Three-index conditions on a few orbitals: 1,1-diborylethylene (C₂H₆B₂), (8e, 9o)

The model geometry is Cs, with these bond lengths in Å: C1–C2 1.34; B1–C2 1.56; B2–C2 1.54; C1–H1 1.08; C1–H2 1.08; B1–H3 1.17; B1–H4 1.17; B2–H5, B2–H6 1.17. Angles: B1–C2–C1 119°, B2–C2–C1 127°, H1–C1–C2 122°, H2–C1–C2 122°, H3–B1–C2 121°, H4–B1–C2 119°, H5–B2–C2 120°. Dihedrals: H5–B2–C2–C1 92°, B1–C2–C1–H1 180°, B2–C2–C1–H1 0°, H2–C1–C2–B1 0°, H3–B1–C2–C1 180°, H4–B1–C2–C1 0°. H is the Coulomb Hamiltonian of 8 electrons in the 9 natural orbitals of a ¹A′ CASSCF/cc-pVDZ solution, with 10 inner orbitals (9 a′, 1 a″) kept full. This finite model is defined by its integrals in double precision, and its lower bounds say nothing about the continuum.

Orbitals (Cs labels; main atomic weights; outer means beyond the valence shells):
1 (a′): σ(C1–C2, B1–C2); C2 2s 23%, C2 2p 23%, B1 2p 19%
2 (a′): σ(C–C, B–C, C–H); C2 2p 37%, C1 2s 17%, C1 2p 14%
3 (a′): σ(C1–C2, C1–H1); C1 2p 48%, H1 1s 27%
4 (a″): π(C1–C2); C2 2p 46%, C1 2p 46%
5 (a″): π*(C1–C2); C1 2p 54%, C2 2p 40%
6 (a′): σ*(C1–C2, C1–H1); C1 2s 32%, H1 1s 32%, C1 2p 12%
7 (a′): σ*(C–C, B–C, C–H); C1 2p 30%, C2 2s 23%, H1 1s 17%
8 (a′): σ*(C1–C2, B1–C2); C2 2p 36%, B1 2p 21%, B1 2s 16%
9 (a″): partly outer

The determinant Φ with occupations |222200000⟩ lies at −128.5404 hartree. E is H's lowest singlet eigenvalue, in millihartree (mEh) from there, and −E will be called the correlation energy. On which orbitals must T1 and T2′ be imposed to mend the DQG lower bound?

Energy bounds are rounded outwards (lower ones down, upper ones up). The gaps and percentages that follow come from the printed numbers.

⟨H⟩ is linear in the one- and two-electron density matrices (the moments), so its minimum under conditions that every state obeys is a lower bound, here certified in interval arithmetic. The minimizing moments are called the optimum. With annihilators a, occupations n = a†a and their total N, ⟨B†B⟩ ≥ 0 for any linear combination B of monomials aa (D), a†a† (Q) or a†a (G). For aaa (T1) or a†aa (T2), the three-electron terms cancel in ⟨B†B + BB†⟩ ≥ 0. T2′ is ⟨B†B + CC†⟩ ≥ 0, where C is of type a†aa and B adds single annihilators to it. The moments are spin-invariant, and obey the sum rules ⟨X(N − 8)⟩ = ⟨XS_z⟩ = 0 for X = 1 or a†a.

Full CI (2,688 ¹A′ functions) gives a state Ψ with the leading weights |222200000⟩ 0.936, |222020000⟩ 0.026, |221110100⟩ 0.0027, |212111000⟩ 0.0026, |211201100⟩ 0.0019, |122111000⟩ 0.0019 and occupations 1.984, 1.981, 1.978, 1.925, 0.068, 0.021, 0.018, 0.014, 0.009. Ψ proves E ≤ −100.173 and is numerically exact, so a lower bound's gap to that is its own slack. DQG gives E ≥ −114.79 in 0.5 s, a gap of 14.617 mEh, or 15% of the correlation energy.

Restricted to k orbitals, T1 and T2′ are matrices with one row for each operator, or k(2k² − k + 1) spin-adapted rows. The DQG optimum, with (uncertified) occupations 1.979, 1.977, 1.975, 1.913, 0.080, 0.025, 0.021, 0.017, 0.015, violates them by over 10⁻⁵ on 5 of the 36 pairs, 43 of the 84 triples and 115 of the 126 quadruples of orbitals. An eigenvalue is the least value of a condition's mean square over B with coefficients of norm 1. Each line below adds the conditions on one of the most violated sets to DQG, or on all sets of a size at once, as separate matrices.
orbitals | rows | lowest eigenvalue | E ≥ | DQG gap closed
{2,9} | 14 | −0.0015 | −114.76 | 0.2%
{4,9} | 14 | −0.00094 | −114.73 | 0.4%
{1,2,9} | 48 | −0.0034 | −114.60 | 1.3%
{4,5,9} | 48 | −0.0032 | −114.63 | 1.1%
{2,5,9} | 48 | −0.0025 | −114.73 | 0.4%
{2,4,5,9} | 116 | −0.0047 | −114.44 | 2.4%
{1,2,5,9} | 116 | −0.0042 | −114.51 | 1.9%
{1,4,5,9} | 116 | −0.0038 | −114.50 | 2.0%
{3,4,5,8} | 116 | −0.0038 | −114.60 | 1.3%
all pairs | 504 | – | −114.72 | 0.5%
all triples | 4032 | – | −114.30 | 3.4%

Now grow the best of those quadruples, 2 [σ(C–C, B–C, C–H)], 4 [π(C1–C2)], 5 [π*(C1–C2)] and 9 [partly outer], by adding each time the orbital that exposes the lowest eigenvalue. The DQG optimum violates T1 on the set. Take B₁ = a₉↓a₉↑a₅↑ and B₂ = a₅↑a₄↓a₄↑ (braces are anticommutators).
rounded mean of | Ψ | DQG
{B₁†, B₁} = n₅↑n₉↑n₉↓ + (1−n₅↑)(1−n₉↑)(1−n₉↓) = 1 − n₅↑ − n₉↑ − n₉↓ + n₅↑n₉↑ + n₅↑n₉↓ + n₉↑n₉↓ | 0.9591 | 0.9577
{B₂†, B₂} = n₄↑n₄↓n₅↑ + (1−n₄↑)(1−n₄↓)(1−n₅↑) | 0.0029 | −0.0006
{B₁†, B₂} = [n₅↑ + (1−n₅↑)]a†₉↑a†₉↓a₄↓a₄↑ = a†₉↑a†₉↓a₄↓a₄↑ | −0.0396 | −0.0489
The last column's −0.0006 for B₂ is already impossible, and the cross term makes it worse. For B = B₁ + 12B₂, ⟨B†B + BB†⟩ = 0.9577 − 144×0.0006 − 24×0.0489 = −0.3023, against 0.4263 in Ψ.
The DQG optimum violates T2′ on the set. For B = a†₉↓a₉↑a₄↑, {B†, B} = n₄↑n₉↑(1−n₉↓) + (1−n₄↑)(1−n₉↑)n₉↓ = n₉↓ + n₄↑n₉↑ − n₄↑n₉↓ − n₉↑n₉↓ has the mean 0.0006 in Ψ, but −0.0008 in that optimum. With 116 rows on {2,4,5,9} (0.5 s), E ≥ −114.44: 2.4% of the DQG gap is closed.

Adding orbital 1, 3, 6, 7 or 8 would expose an eigenvalue of −0.0036, −0.0031, −0.0042, −0.0016 or −0.0014, so 6 [σ*(C1–C2, C1–H1)] is next. The previous optimum violates T1 on the enlarged set. Take B₁ = a₉↑a₆↓a₅↑, B₂ = a₉↑a₄↑a₂↓, B₃ = a₅↓a₄↑a₂↑ and B₄ = a₅↑a₄↑a₂↓, with {B₁†, B₃} = 0.
rounded mean of | Ψ | optimum
{B₁†, B₁} = n₅↑n₆↓n₉↑ + (1−n₅↑)(1−n₆↓)(1−n₉↑) = 1 − n₅↑ − n₆↓ − n₉↑ + n₅↑n₆↓ + n₅↑n₉↑ + n₆↓n₉↑ | 0.95386 | 0.95376
{B₂†, B₂} = n₂↓n₄↑n₉↑ + (1−n₂↓)(1−n₄↑)(1−n₉↑) | 0.00230 | 0.00308
{B₃†, B₃} = n₂↑n₄↑n₅↓ + (1−n₂↑)(1−n₄↑)(1−n₅↓) | 0.00489 | 0.00220
{B₄†, B₄} = n₂↓n₄↑n₅↑ + (1−n₂↓)(1−n₄↑)(1−n₅↑) | 0.00237 | 0.00181
{B₁†, B₂} = [n₉↑ + (1−n₉↑)]a†₅↑a†₆↓a₄↑a₂↓ = a†₅↑a†₆↓a₄↑a₂↓ | 0.02961 | 0.04224
{B₁†, B₄} = [n₅↑ + (1−n₅↑)]a†₆↓a†₉↑a₄↑a₂↓ = a†₆↓a†₉↑a₄↑a₂↓ | −0.01200 | −0.02357
{B₂†, B₃} = [n₄↑ + (1−n₄↑)]a†₂↓a†₉↑a₅↓a₂↑ = a†₂↓a†₉↑a₅↓a₂↑ | −0.00002 | −0.00055
{B₂†, B₄} = [n₂↓n₄↑ − (1−n₂↓)(1−n₄↑)]a†₉↑a₅↑ = −(1 − n₂↓ − n₄↑)a†₉↑a₅↑ | −0.00021 | −0.00014
{B₃†, B₄} = [n₄↑ + (1−n₄↑)]a†₂↑a†₅↓a₅↑a₂↓ = a†₂↑a†₅↓a₅↑a₂↓ | 0.00042 | 0.00110
For B = B₁ − 11B₂ − 8B₃ + 13B₄, the last column gives ⟨B†B + BB†⟩ = 0.95376 + 121×0.00308 + 64×0.00220 + 169×0.00181 − 22×0.04224 − 26×0.02357 − 176×0.00055 + 286×0.00014 − 208×0.00110 = −0.05453, against 0.95141 in Ψ.
The previous optimum violates T2′ on the enlarged set. Take B₁ = a†₂↓a₉↑a₅↑ and B₂ = a†₆↓a₉↑a₄↑.
rounded mean of | Ψ | optimum
{B₁†, B₁} = (1−n₂↓)n₅↑n₉↑ + n₂↓(1−n₅↑)(1−n₉↑) = n₂↓ − n₂↓n₅↑ − n₂↓n₉↑ + n₅↑n₉↑ | 0.9550 | 0.9547
{B₂†, B₂} = n₄↑(1−n₆↓)n₉↑ + (1−n₄↑)n₆↓(1−n₉↑) | 0.0027 | 0.0010
{B₁†, B₂} = [n₉↑ + (1−n₉↑)]a†₅↑a†₆↓a₄↑a₂↓ = a†₅↑a†₆↓a₄↑a₂↓ | 0.0296 | 0.0422
In the last column the cross term's size exceeds the Cauchy–Schwarz limit √(0.9547×0.0010) = 0.0309. For B = B₁ − 16B₂, ⟨B†B + BB†⟩ = 0.9547 + 256×0.0010 − 32×0.0422 = −0.1397, against 0.6990 in Ψ. With 230 rows on {2,4,5,6,9} (0.6 s), E ≥ −114.13: 4.5% of the DQG gap is closed.

Adding orbital 1, 3, 7 or 8 would expose an eigenvalue of −0.0045, −0.0039, −0.0038 or −0.0028, so 1 [σ(C1–C2, B1–C2)] is next. The previous optimum violates T1 on the enlarged set. For B = a₉↑a₄↑a₁↑, {B†, B} = n₁↑n₄↑n₉↑ + (1−n₁↑)(1−n₄↑)(1−n₉↑) = 1 − n₁↑ − n₄↑ − n₉↑ + n₁↑n₄↑ + n₁↑n₉↑ + n₄↑n₉↑ has the mean 0.0008 in Ψ, but −0.0008 in that optimum.
The previous optimum violates T2′ on the enlarged set. Take B₁ = a†₉↓a₉↑a₄↑ and B₂ = a†₁↓a₄↑a₁↑.
rounded mean of | Ψ | optimum
{B₁†, B₁} = n₄↑n₉↑(1−n₉↓) + (1−n₄↑)(1−n₉↑)n₉↓ = n₉↓ + n₄↑n₉↑ − n₄↑n₉↓ − n₉↑n₉↓ | 0.0006 | 0.0005
{B₂†, B₂} = n₁↑(1−n₁↓)n₄↑ + (1−n₁↑)n₁↓(1−n₄↑) | 0.0033 | −0.0002
{B₁†, B₂} = −[n₄↑ + (1−n₄↑)]a†₁↓a†₉↑a₉↓a₁↑ = −a†₁↓a†₉↑a₉↓a₁↑ | −0.0002 | −0.0008
The last column's −0.0002 for B₂ is already impossible, and the cross term makes it worse. For B = B₁ + B₂, ⟨B†B + BB†⟩ = 0.0005 − 0.0002 − 2×0.0008 = −0.0013, against 0.0035 in Ψ. With 402 rows on {1,2,4,5,6,9} (0.9 s), E ≥ −113.09: 12% of the DQG gap is closed.

Adding orbital 3, 7 or 8 would expose an eigenvalue of −0.0054, −0.0038 or −0.0031, so 3 [σ(C1–C2, C1–H1)] is next. With 644 rows on {1,2,3,4,5,6,9} (1.6 s), E ≥ −110.97: 26% of the DQG gap is closed.

Adding orbital 7 or 8 would expose an eigenvalue of −0.0055 or −0.0045, so 7 [σ*(C–C, B–C, C–H)] is next. With 968 rows on {1,2,3,4,5,6,7,9} (4.4 s), E ≥ −106.96: 54% of the DQG gap is closed.

Orbital 8 [σ*(C1–C2, B1–C2)] comes last. With 1,386 rows on {1,2,3,4,5,6,7,8,9} (12 s), E ≥ −100.544: 97% of the DQG gap is closed, and 0.371 mEh (0.37% of the correlation energy) is left.

So 8 of the 9 orbitals, with 70% of the rows, bring 55% of what all 9 gain.